Closed-walk bounds for the Kitaev model on the bond-decorated hyperhoneycomb lattice, K = (2, 1)

Spins 1/2, with their three Pauli matrices Γ, sit on the infinite hyperhoneycomb lattice with an extra site on every bond. Its 3D cell has ten sites (A1 to A4, B1, B2, C1 to C4), and C1(0,−1,0) is C1 shifted by (0,−1,0) cells. Each cell's twelve bonds form two symmetry classes:
class 1, K₁ = 2: A1–B1, A2–B2, A3–B1, A4–B2 (making three-site paths)
class 2, K₂ = 1: A1–C1, A1–C2, A2–C1(0,−1,0), A2–C2, A3–C3(0,0,1), A3–C4(−1,0,1), A4–C3, A4–C4 (making chains)
A site uses a different Γ for each of its bonds in H = Σ K ΓᵢΓⱼ. Bound the ground-state energy per site, e, without assuming a flux sector.

Bounds are rounded outwards (lower ones down, upper ones up). Gaps come from the printed bounds.

Kitaev's mapping turns H into free Majorana fermions with conserved bond signs uᵢⱼ = −uⱼᵢ = ±1. For the best signs, e = −⟨|ε|⟩/2, averaged over the eigenvalues ε of Mᵢⱼ = iKuᵢⱼ. Row sums show |ε| ≤ 4. The moments μₙ = ⟨εⁿ⟩ count closed walks, and odd loops cancel against their reverses. Let w₁ be the mean product of iu around these loops, from −1 (π flux) to 1:
w₁: A1–B1–A3–C3(0,0,1)–A4(0,0,1)–C4(0,0,1)–A3(1,0,0)–B1(1,0,0)–A1(1,0,0)–C2(1,0,0)–A2(1,0,0)–B2(1,0,0)–A4(1,0,0)–C3(1,0,0)–A3(1,0,−1)–C4–A4–B2–A2–C2, four 20-site loops a cell
With ΣK² = 6 at A1, 8 at B1 and 2 at C1,
  μ₂ = 24/5
  μ₄ = 216/5
  μ₆ = 432
  μ₈ = 22296/5
  μ₁₀ = 233424/5
  μ₁₂ = 2466672/5
  μ₁₄ = 26265312/5
  μ₁₆ = 281563416/5
  μ₁₈ = 3036788496/5
  μ₂₀ = 32935017936/5 + 4096w₁

Per cell, M maps the amplitudes of six B and C sites onto only four A sites, so 1/5 of the modes are zero in every sector. Leaving those out makes μ₀ = 4/5. Cauchy–Schwarz gives e ≥ −√(μ₀μ₂)/2 ≥ −0.9798. An even polynomial that touches t = |ε| from above at 3/2 and 3 uses more:
  8019 + 6075t² − 432t⁴ + 16t⁶ − 13122t = (2t − 3)²(t − 3)²(99 + 36t + 4t²) ≥ 0.
Averaging gives 13122⟨|ε|⟩ ≤ 119124/5 for any flux. So e ≥ −1103/1215 > −0.9079.

For a trial sector, take u = 1 along each bond as listed, but −1 on A3–B1, repeated by (1,1,0), (1,0,−1) and (1,−1,0). Then w₁ = −1, and this sector has μ₄ = 216/5 and μ₆ = 432. Hölder's inequality gives e ≤ −√(μ₂³/μ₄)/2 ≤ −0.8000, and polynomials under |ε| of degree 8, 12, 16, 20 and 32 give −0.8741, −0.8881, −0.8942, −0.8963 and −0.8982. An uncertified band sum is −0.8982.

Any even polynomial above |ε| on [0, 4] bounds e from below once every loop is given its worst flux. A linear program picks one of each degree, and Sturm's theorem checks it. The last two columns describe the uncertified optimum.
degree | loop types | e ≥ | relative gap to −0.8982 | touches at t | w₁
2 | 0 | −0.9798 | 9.1% | 2.4 | –
4 | 0 | −0.9388 | 4.5% | 2.0, 4.0 | –
6 | 0 | −0.9053 | 0.79% | 1.3, 3.2 | –
8 | 0 | −0.9034 | 0.58% | 1.3, 3.2, 4.0 | –
10 | 0 | −0.9009 | 0.30% | 1.2, 2.4, 3.3 | –
12 | 0 | −0.9002 | 0.22% | 1.1, 2.2, 3.2, 4.0 | –
14 | 0 | −0.8988 | 0.067% | 0.9, 1.7, 3.0, 3.3 | –
16 | 0 | −0.8987 | 0.056% | 0.9, 1.6, 3.0, 3.3, 4.0 | –
18 | 0 | −0.8985 | 0.033% | 0.8, 1.6, 2.4, 3.1, 3.4 | –
20 | 1 | −0.8984 | 0.022% | 0.8, 1.5, 2.2, 3.1, 3.4, 4.0 | −1

The best lower bound is the table's entry for degree 20, from a separate polynomial that isn't printed. So −0.8984 ≤ e ≤ −0.8982.